Lowest energy at 3/2 flux quanta per cell in a rectangular lattice with plane group p2mm

A spinless charge in the infinite plane has H = (−i∇ − A)² + V, with

V = −0.2 C₁ + 0.1 C₂
C₁ = cos y
C₂ = cos x cos y

The coordinates are the phases bᵢ·r of the cell's reciprocal basis, so ∇² = ∂x² + 1.5∂y², with energies in units of ħ²b₁²/2m. Reciprocal vectors G = (h, j) have integer entries, and |G|² = h² + 1.5j². Lengths are in units of 1/b₁. The field B = curl A is uniform, and B times the cell's area is 2π × 3/2. Bound the bottom E₀ of the spectrum.

Bounds are rounded outwards (lower ones down, upper ones up) unless marked ≈, and the factors exp(−X/2) and √(1 − exp(−X)) below are rounded up. Percentages come from the printed numbers.

The cell's area is 4π²/√1.5, so B ≈ 0.2923863, and without V the Landau levels are (2n + 1)B. Term by term, V ≥ v = −(0.2×1 + 0.1×1) = −0.3. Hence E₀ ≥ B + v ≥ −0.0077. By the diamagnetic inequality, E₀ is also at least its value with no field, which plane waves put above −0.0143. To mix the two, let K = (−i∇ − A)² ≥ B and write H = 0.8K + (0.2K + V). The bracket is at least the bottom of −0.2∇² + V, which plane waves put above −0.0659. So E₀ ≥ 0.8B − 0.0659 ≥ 0.1680, better than either.

Let P project on the lowest Landau level. It turns a wave exp(iG·r) into exp(−X/2) times a unitary, with X = |G|²/2B. These are the waves of V and V²:

wave | G² | sum of coefficients' sizes ≤ | X | exp(−X/2) ≤
C₁ | 1.5 | 1 | 2.565 | 0.278
C₂ | 2.5 | 1 | 4.28 | 0.118
C₃ = cos x | 1 | 1 | 1.71 | 0.426
C₄ = cos 2x | 4 | 1 | 6.84 | 0.033
C₅ = cos 2y | 6 | 1 | 10.3 | 0.006
C₆ = cos x cos 2y | 7 | 1 | 12.0 | 0.003
C₇ = cos 2x cos 2y | 10 | 1 | 17.1 | 0.001

So ‖PVP‖ ≤ 0.2×0.278 + 0.1×0.118 = 0.0674. Each wave leaks out of the level with amplitude √(1 − exp(−X)), so the squared coupling to higher levels is at most (0.2×0.961 + 0.1×0.994)² ≤ 0.0851. It's also at most ‖PV²P‖, and
V² = 0.0225 − 0.02 C₃ + 0.0025 C₄ + 0.0225 C₅ − 0.02 C₆ + 0.0025 C₇
makes that at most 0.0225 + 0.02×0.426 + 0.0025×0.033 + 0.0225×0.006 + 0.02×0.003 + 0.0025×0.001 ≤ 0.0313. The two blocks of H are at least B − 0.0674 ≥ 0.22498 and 3B + v ≥ 0.57715. The 2×2 matrix with that diagonal and squared coupling 0.0313 gives E₀ ≥ 0.1514, which is no improvement. From above, the level's Gaussian state damps each wave by exp(−X). Centred at (1, 0)π, where C₁ ≈ 1.00 and C₂ ≈ −1.00, it gives E₀ ≤ 0.2757.

The unitaries for (1, 0) and (0, 1) commute up to exp(±2πi × 2/3), so they reduce to 3×3 clock and shift matrices, times phases exp(iθ₁) and exp(iθ₂). Now let P keep N levels. At each θ, Ritz's method gives an upper bound. Any E < (2N + 1)B + v is a lower one if no eigenvalue falls below it on subtracting [PV²P − (PVP)²]/[(2N + 1)B + v − E] (Schur). The best state's energy is stationary in θ, so a grid of half-spacing δ misses it by at most ½Σ|V(G)|(|h| + |j|)²δ² ≈ 0.300δ², an allowance that the lower bounds include.

N | (2N + 1)B + v | E₀ ≥ | E₀ ≤ | width/(B − E₀) | allowance for θ | time
1 | 0.58 | 0.1839 | 0.2367 | 78% | 0.0010 | 0.2 s
2 | 1.16 | 0.2158 | 0.2365 | 31% | 0.00011 | 0.4 s
4 | 2.33 | 0.2238 | 0.2280 | 6.2% | 0.00011 | 0.4 s
8 | 4.67 | 0.22487 | 0.22503 | 0.24% | 1.3×10⁻⁵ | 1.7 s
20 | 11.69 | 0.224895 | 0.224908 | 0.019% | 1.3×10⁻⁵ | 5.0 s

So 0.224895 ≤ E₀ ≤ 0.224908, and the lattice lowers the energy by between 0.067478 and 0.067492. The lowest level's upper bound alone finds 83% of the proved 0.067478. At other fields:

flux quanta | B | E₀ | B − E₀
0 | 0 | [−0.0143, −0.0142] | [0.0142, 0.0143]
1 | 0.19492 | [0.1487, 0.1489] | [0.0460, 0.0463]
3/2 | 0.2923863 | [0.224895, 0.224908] | [0.067478, 0.067492]
4 | 0.779697 | [0.6469, 0.6471] | [0.1325, 0.1328]